A screened interlayer exciton in a magnetic field

For layers 0.25 apart with screening length r₀ = 1, the attraction is modelled as v = ∫₀^∞ e^(−t) dt/√(r² + 0.0625 + t²). In excitonic units the relative motion in the continuum plane has H = −½∇² + V, with V = −v + 0.00125r² for equal masses and zero pseudomomentum in a field B = 0.1. Enclose E, the lowest level with angular momentum m = 2.

Bounds are rounded outwards (lower ones down, upper ones up), and coefficients so as to lower each tangent and raise the parabola. Gaps and percentages come from the printed numbers.

On radial functions, with measure r dr, H = −½(d²/dr² + (1/r)d/dr) + 2/r² + V. Near 0, v ≈ 1.712, and far out v ≈ 1/r − (33/32)/r³. Since V ≥ −1/r, the Coulomb level with no nodes, n = 5/2, gives E ≥ −1²/(2·2.5²) = −2/25. V is convex in 1/r, so it lies above its tangent at r = 5, 0.0828 − 1.226/r. Hence E ≥ 0.0828 − 1.226²/(2·2.5²) ≥ −0.0375. V is concave in r², so it lies below the parabola −0.2405 + 0.003414r² that touches at r = 6. Its frequency is ω = √0.006828, so E ≤ −0.2405 + 3ω ≤ 0.0074.

The positive function ψ = r² (r + 40)^(76) exp(−2.18r) has
  Hψ/ψ = V − 2.3762 + 0.7/r + 170.43/(r + 40) − 2850/(r + 40)².
Interval arithmetic shows that this exceeds −0.02 everywhere, so by Barta's theorem E does too.
Some values, each from the unrounded v:
r | r·v | V | tangent | parabola | Hψ/ψ
0.2 | 0.303 | −1.51 | −6.05 | −0.240 | 2.09
0.6 | 0.605 | −1.01 | −1.96 | −0.239 | 0.251
1 | 0.738 | −0.737 | −1.14 | −0.237 | 0.0481
3 | 0.928 | −0.298 | −0.326 | −0.210 | −0.0187
4 | 0.953 | −0.218 | −0.224 | −0.186 | −0.0182
6 | 0.976 | −0.118 | −0.122 | −0.118 | −0.0191
8 | 0.986 | −0.0432 | −0.0705 | −0.0220 | −0.0183
10 | 0.990 | 0.0260 | −0.0398 | 0.101 | −0.0116
30 | 0.999 | 1.09 | 0.0419 | 2.83 | 0.592

Temple's E ≥ ⟨H⟩ − variance/(ρ − ⟨H⟩) needs a floor ρ under all but one level of m = 2. The tangent at r = 7, with n = 7/2, gives 0.179 − 1.807²/(2·3.5²) ≥ 0.0457. That is used as ρ. The trial φ = r² (1 + 0.66r)exp(−0.66r) has Hφ = r² (1.3068 − 0.143748r)exp(−0.66r) + Vφ, so ⟨H⟩ ≈ 0.1307 − 0.1941 + 0.0465 = −0.0169, the first term being kinetic, with variance 2.39e-4. Subtracting 2.39e-4/0.0626 gives E ≥ −0.0208.

Lehmann's and Ritz's bounds from r² (1 + αr)exp(−αr), with a geometric sequence of α chosen afresh in each row. The moments (uncertified) are Ritz's, and the variance is that of the mixture with the highest Temple bound. Gaps are relative to the last ⟨v⟩.
functions | first α | ratio | ⟨r⟩ | ⟨v⟩ | variance | lower | upper | gap/⟨v⟩ | seconds, given the α
1 | 0.66 | – | 5.71 | 0.194 | 2.4e-4 | −0.0208 | −0.0169 | 0.020 | 0.005
2 | 0.46 | 1.3 | 5.67 | 0.193 | 1.3e-4 | −0.0195 | −0.0176 | 0.0097 | 0.006
3 | 0.75 | 1.3 | 5.61 | 0.195 | 4.6e-5 | −0.01856 | −0.01783 | 0.0037 | 0.01
5 | 0.5 | 1.2 | 5.57 | 0.196 | 3.8e-6 | −0.018063 | −0.018005 | 3.0e-4 | 0.02
8 | 0.7 | 1.2 | 5.57 | 0.196 | 2.8e-7 | −0.0180156 | −0.0180111 | 2.3e-5 | 0.01
12 | 0.3 | 1.2 | 5.57 | 0.196 | 6.8e-9 | −0.01801164 | −0.01801152 | 6.1e-7 | 0.02

So −0.01801164 ≤ E ≤ −0.01801152. Half of the variance comes from r < 11 with one function, and from r < 12 with 12. Relative to ⟨v⟩, the earlier lower bounds fall short of the best upper one by 32% (Coulomb), 9.9% (tangent) and 1.0% (Barta).

Some low levels:
m, level | tangent | parabola | lower | upper
0, 1 | −0.671 | −0.325 | −0.49434 | −0.49433
1, 1 | −0.176 | −0.0933 | −0.15135 | −0.15134
0, 2 | −0.176 | 0.0074 | −0.08751 | −0.08750
2, 1 | −0.0375 | 0.0074 | −0.01802 | −0.01801
1, 2 | −0.0375 | 0.0813 | 0.01888 | 0.01889
0, 3 | −0.0375 | 0.1459 | 0.06487 | 0.06489
So 2p lies at least 0.0638 below 2s.